Two bosons and an impurity in a one-dimensional trap

Two identical bosons A of mass 2 and an atom B of mass 1 move on a continuous line, each in a harmonic trap with ħ = ω = 1. Pairs repel by gδ(x − x′), with g(AA) = 2 and g(AB) = 5. E is the lowest level of even parity of the internal motion, without the centre of mass's ½.

Bounds are rounded outwards (lower ones down, upper ones up). Gaps come from the printed numbers.

In mass-scaled coordinates this is a plane oscillator, where a pair of reduced mass μ makes a δ line of strength γ = g√μ: 2√1 = 2.0000 for AA and 5√(2/3) = 4.0825 for AB. Each ordering fills a wedge of angle φ, with cos²φ = 1 × (2/3)/2² = 1/6 (65.905°) for AAB and cos²φ = (2/3) × (2/3)/1² = 4/9 (48.190°) for ABA. Free levels are 1, 3, 3, 5, 5, 5, 7, 7, …, and hard cores on all three pairs give 1 + 180°/65.905° in AAB, so 1 ≤ E ≤ 3.732.

In the free state with (0, 0) quanta along and across AA, √π V = 2.0000 + 2 × 4.0825 ≈ 10.165, so first order estimates 1 + 10.165/√π = 6.735, beyond even the hard-core value.

Weinstein weakens each line by letting it act on only n Hermite modes. With G their free resolvent, each negative eigenvalue of 1/γ + G(ε) is a level lifted above ε. Take ε = 2.32 and the mode exp(−x²/2), which leaves 1.82 for the motion across. On one line G = Γ(−0.66)/2Γ(−0.16) = 0.2835. Between lines √π G = Σⱼ C(2j, j) 4⁻ʲ cos²ʲφ/(2j + 1 − ε):
AA and AB: −1/1.32 + (1/12)/0.68 + (1/96)/2.68 + (5/3456)/4.68 + 0.000211/6.68 + …, so the whole series gives G = −0.3559
AB and the other AB: −1/1.32 + (2/9)/0.68 + (2/27)/2.68 + (20/729)/4.68 + (70/6561)/6.68 + …, so G = −0.2228.
On AA and the normalized sum of the AB modes (whose coupling to AA gains √2), 1/γ + G = [[0.5000 + 0.2835, −0.5033], [−0.5033, 0.2449 + 0.2835 − 0.2228]], with eigenvalues −0.013 and 1.10. Of one free level under 2.32, none can stay, so E ≥ 2.32. At 2.37, [[0.834, −0.473], [−0.473, 0.387]] lifts zero of one, too few.

Rayleigh–Ritz with polynomials in each wedge's polar coordinates gives upper bounds. Gaps are relative to the shift from 1, about 1.89.
n | trial functions | lower | upper | gap | time
1 | 6 | 2.32 | 3.09 | 41% | 90 ms
2 | 15 | 2.853 | 2.897 | 2.3% | 0.096 s
4 | 45 | 2.8894 | 2.8950 | 0.30% | 0.099 s
8 | 91 | 2.8937 | 2.8950 | 0.069% | 0.15 s
16 | 191 | 2.89464 | 2.89499 | 0.019% | 0.29 s
32 | 305 | 2.89487 | 2.89499 | 0.0063% | 0.65 s
So 2.89487 ≤ E ≤ 2.89499. Eight modes give 2.176 without AA (whose trial ⟨V⟩ is 0.354) and 1.583 without AB (whose trial ⟨V⟩ is 0.248).

The same methods enclose the other low levels of this symmetry.
level | free | bounds (lower at n = 8) | all cores hard
second | 3 | [4.190312, 4.190366] | 1 + 180°/48.190° ≈ 4.735 in ABA
third | 3 | [4.7662, 4.7707] | 3 + 180°/65.905° ≈ 5.731 in AAB
fourth | 5 | [5.575682, 5.575715] | 1 + 360°/65.905° ≈ 6.462 in AAB
fifth | 5 | [6.13055, 6.13075] | 3 + 180°/48.190° ≈ 6.735 in ABA
sixth | 5 | [6.6647, 6.6748] | 5 + 180°/65.905° ≈ 7.731 in AAB

Scaling all couplings:
g(AA), g(AB) | lower at n = 16 | upper
0.2, 0.5 | 1.484124 | 1.484165
1, 2.5 | 2.43834 | 2.43874
4, 10 | 3.25104 | 3.25122
20, 50 | 3.627340 | 3.627362